Closed-form bounds for 1,8-diphenyloctatetraene in the Hubbard model

The molecule is C₂₀H₁₈, with the SMILES C(C=CC=Cc1ccccc1)=CC=Cc1ccccc1. Its 20 carbons, numbered in that order, have one π orbital each, and the 21 bonds are 1–2–…–11, 12–13–…–20, 1–12, 6–11 and 15–20. The Hamiltonian is H = −t Σ hᵢⱼ + U Σ nᵢ↑nᵢ↓, where hᵢⱼ = Σσ (c†ᵢσ cⱼσ + h.c.) hops along a bond. Here t = 1 and U = 8, so energies are in units of t.

We bracket E₀, the lowest energy of this finite lattice model with 20 π electrons, from the bond graph and its spectrum. Working figures are rounded, while bounds come from interval arithmetic.

Bounds are rounded outwards (lower ones down, upper ones up), and working figures to the nearest. Gaps and percentages come from the printed bounds, and a percentage after “at least” is rounded down.

The graph is bipartite, with the 10 atoms 1, 3, 5, 7, 9, 11, 13, 15, 17 and 19 on one sublattice and 10 on the other, so by Lieb's theorem the ground state has spin 0. Its adjacency matrix A has no zero eigenvalues, and the eigenvalues are ±x, where y = x² solves y¹⁰ − 21y⁹ + 186y⁸ − … + 16 = 0. So x = 2.16394, 2.15223, 1.85650, 1.60001, 1.35635, 1.10546, 1 (twice), 0.74111 and 0.26020. Dropping the repulsion gives E₀ ≥ −2Σx ≥ −26.472.

At half filling the repulsion equals 4Σ(nᵢ − 1)². Shared equally among each atom's bonds, it leaves 21 dimers, whose lowest states are singlets at w/2 − √(w²/4 + 4), with w the mean of 8/degree over the two ends.

degrees | bonds | w | energy ≥
2 and 2 | 15 | 4 | −0.8285
2 and 3 | 6 | 10/3 | −0.9368

These add up to −18.0483. Give each atom all of its repulsion and half of each hop. Its d neighbours act as one orbital with hopping √d/2, so that star's lowest energy is 2 − √(4 + d). With 18 of degree 2 and two of degree 3, E₀ ≥ −18×0.4495 − 2×0.6458 = −9.3826.

Langer and Mattis's bound splits H − 40 by spin, into two copies of Tσ + 2Σsᵢ(nᵢσ − ½), where Tσ is one spin's hopping and sᵢ = 2nᵢ,−σ − 1 = ±1 is conserved. With s the diagonal matrix of those signs, each is at least −½tr√(A² + 4 − 2(As + sA)). Changing sign on one sublattice reverses only the last term, so by concavity it can be dropped:
E₀ ≥ 40 − tr√(A² + 4) ≈ 40 − 2(2.9466 + 2.9380 + 2.7288 + 2.5613 + 2.4165 + 2.2852 + 2×2.2361 + 2.1329 + 2.0169) = −8.9968, and the certified bound is E₀ ≥ −8.997.

For upper bounds, let the two spins fill the negative levels of −A with opposite staggered potentials ±Δ. At Δ = 3.7, with ω = √(x² + Δ²), each eigenvalue ±x contributes −x²/ω to the hopping energy and Δ/ω to the total staggered moment.

x | eigenvalues | ω | x²/ω | Δ/ω
2.16394 | 2 | 4.28633 | 1.09246 | 0.86321
2.15223 | 2 | 4.28043 | 1.08216 | 0.86440
1.85650 | 2 | 4.13964 | 0.83258 | 0.89380
1.60001 | 2 | 4.03113 | 0.63507 | 0.91786
1.35635 | 2 | 3.94077 | 0.46683 | 0.93890
1.10546 | 2 | 3.86161 | 0.31646 | 0.95815
1.00000 | 4 | 3.83275 | 0.26091 | 0.96536
0.74111 | 2 | 3.77349 | 0.14555 | 0.98052
0.26020 | 2 | 3.70914 | 0.01825 | 0.99754

The hopping energy is −10.22236, and the moment per atom is m = 0.934510. Each atom's double occupancy is (1 − mᵢ²)/4, and uneven moments only lower the total, so this spin-density wave's repulsion is at most 40(1 − m²) ≈ 5.06764, and E₀ ≤ −5.154. A self-consistent unrestricted determinant reaches −5.158, with |n↑ − n↓| = 0.94 (1, 2, 3, 4, 5, 7, 8, 9, 10, 11, 12, 13, 14, 16, 17, 18, 19, 20) and 0.91 (6, 15) on the atoms in brackets.

A product of singlets puts the six-electron ground state on the hexagons {6, 7, 8, 9, 10, 11} and {15, 16, 17, 18, 19, 20} (at most −2.0481 each) and the two-electron one on 1–12, 2–3, 4–5 and 13–14 (4 − √20 = −0.4721 each). The other five bonds average to zero, so E₀ ≤ −5.984.

With the product of singlets, −8.997 ≤ E₀ ≤ −5.984, a gap of 50% of that state's binding energy from separate atoms. A matrix-product state of bond dimension 200 reaches −6.871, so at least 29% of that gap is on the upper side. Redoing the closed-form constructions at other U, with Δ retuned (to 0, the free determinant, for U ≤ 1), gives:

U | E₀ ≥ | ≤ spin-density wave | ≤ product of singlets | gap to the best of these
0.5 | −24.139 | −23.971 | −21.612 | 0.70%
1 | −22.110 | −21.471 | −19.448 | 3.0%
2 | −18.765 | −16.488 | −15.763 | 14%
4 | −14.070 | −9.796 | −10.651 | 32%
16 | −5.009 | −2.612 | −3.105 | 61%